Three lower bounds compared for a three-term power-law potential in three dimensions

(a) A particle in three dimensions has H = −∇² + V with V = r²/20 − r/4 − 1/r (ħ²/2m = 1). E₀ is its lowest energy. Bound E₀ by a solvable potential, by a factorization and by Temple's inequality.
(b) As in (a), with V = r²/20 − r/4 − 10/r.

Bounds are rounded outwards (lower ones down, upper ones up), and energy variances are rounded up. Gaps, percentages and ratios of misses come from the rounded numbers as printed.

(a) The ground state has no node, so work among radial states. Here ∇²ψ = ψ″ + 2ψ′/r, with weight r².

The Coulomb potential V₀ = −1/r has levels eₙ = −1/(4(n + 1)²). Since
  V − V₀ + 5/16 = r²/20 − r/4 + 5/16 = (1/20)(r − 5/2)² ≥ 0
min–max gives E₀ ≥ −1/4 − 5/16 = −9/16.

For real W(r), integrating ‖ψ′ + Wψ‖² by parts gives H = A†A + U, with A = d/dr + W and U = V + div W − W², where div W = W′ + 2W/r (it is enough to treat ψ that vanish near r = 0). As A†A ≥ 0, E₀ ≥ inf U, and a number lies under U if the difference can be written with no negative term. With W = kr + b + a/r, U = (1/20 − k²)r² − (2bk + 1/4)r − 2ak − b² + 3k + (−2ab + 2b − 1)/r + (a − a²)/r², and inf U is largest near a = 0.110, b = 0.309 and k = 0.0806. For W = r/12 + 1/3 + 1/(12r),
  div W = 1/4 + 2/(3r) + 1/(12r²) and W² = r²/144 + r/18 + 1/8 + 1/(18r) + 1/(144r²)
  U = 31r²/720 − 11r/36 + 1/8 − 7/(18r) + 11/(144r²)
  r²(U + 8/15) = 31r⁴/720 − 11r³/36 + 79r²/120 − 7r/18 + 11/144 = (31/720)(r² − 110r/31 + 5/4)² + (1/756)(r − 21/8)² + 6803r²/937440 ≥ 0
so E₀ ≥ −8/15 > −0.534.

Let E₁ be the next level in this sector. The isotonic potential V₀ = 9r²/256 − 63/(256r²) has levels eₙ = (3/16)(4n + 17/8). Since
  r²(V − V₀ + 47/40) = 19r⁴/1280 − r³/4 + 47r²/40 − r + 63/256 = (19/1280)(r² − 160r/19 + 4)² + 11r²/3040 + 11/1280 ≥ 0
min–max gives E₁ ≥ 147/128 − 47/40 = −17/640 > −1/20. If E₁ ≥ ρ, then (H − E₀)(H − ρ) ≥ 0, so a state of mean energy η < ρ and variance σ² gives Temple's bounds η − σ²/(ρ − η) ≤ E₀ ≤ η.

For ψ = (1 + r/4)φ with φ = e^(−3r/4), Hψ = (r³/80 − r²/80 − 25r/64 − 1/16)φ. Averaging over the normalized φ², ⟨rⁿ⁺¹⟩/⟨rⁿ⟩ = 2(n + 3)/3, so ⟨r⟩ = 2, ⟨r²⟩ = 16/3, ⟨r³⟩ = 160/9, ⟨r⁴⟩ = 640/9, ⟨r⁵⟩ = 8960/27 and ⟨r⁶⟩ = 143360/81. Then
  ‖ψ‖² = ⟨r²/16 + r/2 + 1⟩ = 1/3 + 1 + 1 = 7/3
  (ψ, Hψ) = ⟨r⁴/320 + 3r³/320 − 141r²/1280 − 13r/32 − 1/16⟩ = 2/9 + 1/6 − 47/80 − 13/16 − 1/16 = −773/720
  ‖Hψ‖² = ⟨r⁶/6400 − r⁵/3200 − 123r⁴/12800 + 21r³/2560 + 3157r²/20480 + 25r/512 + 1/256⟩ = 112/405 − 14/135 − 41/60 + 7/48 + 3157/3840 + 25/256 + 1/256 = 57961/103680
so η = (−773/720)/(7/3) = −773/1680 and σ² = (57961/103680)/(7/3) − (773/1680)² < 0.0279. Thus E₀ ≥ −773/1680 − 0.0279/(−1/20 + 773/1680) > −0.529.

So −0.529 ≤ E₀ ≤ −0.460, a gap of 20% of the kinetic energy (0.339). Numerically (uncertified) E₀ ≈ −0.4778. On the same scale the lower bounds −0.563, −0.534 and −0.529 miss it by 25%, 17% and 15%, and the upper by 5.3%.

(b) The Coulomb potential V₀ = −10/r has levels eₙ = −25/(n + 1)². Since
  V − V₀ + 5/16 = r²/20 − r/4 + 5/16 = (1/20)(r − 5/2)² ≥ 0
min–max gives E₀ ≥ −25 − 5/16 = −405/16.

With W = br + a, U = (1/20 − b²)r² − (2ab + 1/4)r + 3b − a² + (2a − 10)/r, and inf U is largest near a = 5.00 and b = −0.0220. For W = 5 − r/48,
  div W = 10/r − 1/16 and W² = r²/2304 − 5r/24 + 25
  U = 571r²/11520 − r/24 − 401/16
  U + 3134/125 = 571r²/11520 − r/24 + 19/2000 = (125/2736)(r − 57/125)² + 283r²/72960 ≥ 0
so E₀ ≥ −3134/125 = −25.072.

The Coulomb potential V₀ = −10/r has levels eₙ = −25/(n + 1)². Since
  V − V₀ + 1/3 = r²/20 − r/4 + 1/3 = (1/20)(r − 5/2)² + 1/48 ≥ 0
min–max gives E₁ ≥ −25/4 − 1/3 = −79/12 > −7.

For ψ = φ = e^(−5r), (H + 25)ψ = (r²/20 − r/4)φ. Averaging over the normalized φ², ⟨rⁿ⁺¹⟩/⟨rⁿ⟩ = (n + 3)/10, so ⟨r⟩ = 3/10, ⟨r²⟩ = 3/25, ⟨r³⟩ = 3/50 and ⟨r⁴⟩ = 9/250. Then
  (ψ, (H + 25)ψ) = ⟨r²/20 − r/4⟩ = 3/500 − 3/40 = −69/1000
  ‖(H + 25)ψ‖² = ⟨r⁴/400 − r³/40 + r²/16⟩ = 9/100000 − 3/2000 + 3/400 = 609/100000
so η = −25 − 69/1000 = −25069/1000 and σ² = 609/100000 − (69/1000)² < 0.00133. Thus E₀ ≥ −25069/1000 − 0.00133/(−7 + 25069/1000) > −25.069074.

So −25.069074 ≤ E₀ ≤ −25.069000, a gap of 0.00030% of the kinetic energy (24.9). Numerically (uncertified) E₀ ≈ −25.0690507. On the same scale the lower bounds −25.312500, −25.072000 and −25.069074 miss it by 0.98%, 0.012% and under 0.0001%, and the upper by 0.00020%. Here Temple's inequality comes 0.0029493/0.0000233 ≈ 127 times closer than the factorization.